Moments of a positive wave function for a sextic potential on the line

(a) A particle on the line has H = −d²/dx² + V with V = x⁶ + 4x⁴ − x² (ħ²/2m = 1). E₀ is its lowest energy. Enclose E₀ by the method of Handy and Bessis, with no trial state.
(b) As in (a), with V = x⁶ + 4x⁴ − 4x².

Bounds are rounded outwards (lower ones down, upper ones up). Gaps and percentages come from the rounded numbers as printed.

(a) The ground state has no node, so work among even states. By symmetry all formulas are written for x > 0.

The lowest eigenfunction ψ is positive, so μₙ = (x²ⁿ e^(−x⁴/4 − x²), ψ) are moments of a positive measure; set μ₀ = 1. Moving H onto the test function gives Eμₙ = (H(x²ⁿ e^(−x⁴/4 − x²)), ψ), which fixes each next moment.

Eμ₀ = 2μ₀ − 2μ₁ gives μ₁ = (2 − E)/2. Now μ₁ ≥ 0, that is E ≤ 2.

Eμ₁ = −2μ₀ + 10μ₁ + 2μ₂ gives μ₂ = (−E² + 12E − 16)/4. By Cauchy–Schwarz, μ₀μ₂ − μ₁² ≥ 0, that is −E² + 8E − 10 ≥ 0. Its real zeros are near 1.55051 and 6.45. It is negative for E ≤ 1.55, so E₀ > 1.55.

Eμ₂ = −12μ₁ + 18μ₂ + 6μ₃ gives μ₃ = (−E³ + 30E² − 256E + 336)/24. By Cauchy–Schwarz, μ₁μ₃ − μ₂² ≥ 0, that is −E⁴ + 20E³ − 106E² + 152E − 48 ≥ 0. Its real zeros are near 0.440, 1.583992, 5.54 and 12.4. It is negative on [1.584, 2], so E₀ < 1.584.

Eμ₃ = −30μ₂ + 26μ₃ + 10μ₄ gives μ₄ = (−E⁴ + 56E³ − 1216E² + 9152E − 11616)/240. By Cauchy–Schwarz, μ₂μ₄ − μ₃² ≥ 0, that is −E⁶ + 48E⁵ − 674E⁴ + 3120E³ − 2896E² + 1344E − 3456 ≥ 0. Its real zeros are near 1.579858, 7.16, 12.3 and 27.4. It is negative on [1.55, 1.5798], so E₀ > 1.5798.

Eμ₄ = −56μ₃ + 34μ₄ + 14μ₅ gives μ₅ = (−E⁵ + 90E⁴ − 3680E³ + 67296E² − 466144E + 583104)/3360. It must be positive. Its real zeros are near 1.582254, 12.8 and 19.4. It is negative on [1.5823, 1.584], so E₀ < 1.5823.

So 1.57980 ≤ E₀ ≤ 1.58230, a gap of 0.15% of the zero-point energy (1.64). Numerically (uncertified) E₀ ≈ 1.580519. On the same scale the lower bounds 1.55000 and 1.57980 miss it by 1.9% and 0.044%, and the upper bounds 2.00000, 1.58400 and 1.58230 by 26%, 0.21% and 0.11%.

(b) Eμ₀ = 2μ₀ − 5μ₁ gives μ₁ = (2 − E)/5. Now μ₁ ≥ 0, that is E ≤ 2.

Eμ₁ = −2μ₀ + 10μ₁ − μ₂ gives μ₂ = (E² − 12E + 10)/5. By Cauchy–Schwarz, μ₀μ₂ − μ₁² ≥ 0, that is 2E² − 28E + 23 ≥ 0. Its real zeros are near 0.87628 and 13.1. It is negative on [0.877, 2], so E₀ < 0.877.

Eμ₂ = −12μ₁ + 18μ₂ + 3μ₃ gives μ₃ = (E³ − 30E² + 214E − 156)/15. By Cauchy–Schwarz, μ₁μ₃ − μ₂² ≥ 0, that is −2E⁴ + 52E³ − 383E² + 652E − 306 ≥ 0. Its real zeros are near 0.829203, 1.33, 10.1 and 13.7. It is negative for E ≤ 0.8292, so E₀ > 0.8292.

Eμ₃ = −30μ₂ + 26μ₃ + 7μ₄ gives μ₄ = (E⁴ − 56E³ + 1084E² − 6800E + 4956)/105. By Cauchy–Schwarz, μ₂μ₄ − μ₃² ≥ 0, that is −2E⁶ + 108E⁵ − 1999E⁴ + 15480E³ − 46952E² + 42480E − 10836 ≥ 0. Its real zeros are near 0.439, 0.832761, 4.40, 10.2, 13.4 and 24.8. It is negative on [0.8328, 0.877], so E₀ < 0.8328.

Eμ₄ = −56μ₃ + 34μ₄ + 11μ₅ gives μ₅ = (E⁵ − 90E⁴ + 3380E³ − 55416E² + 320044E − 229656)/1155. It must be positive. Its real zeros are near 0.831300, 10.1 and 21.6. It is negative on [0.8292, 0.8313], so E₀ > 0.8313.

So 0.83130 ≤ E₀ ≤ 0.83280, a gap of 0.087% of the zero-point energy (1.73). Numerically (uncertified) E₀ ≈ 0.832303. On the same scale the lower bounds 0.82920 and 0.83130 miss it by 0.18% and 0.058%, and the upper bounds 2.00000, 0.87700 and 0.83280 by 67%, 2.6% and 0.029%.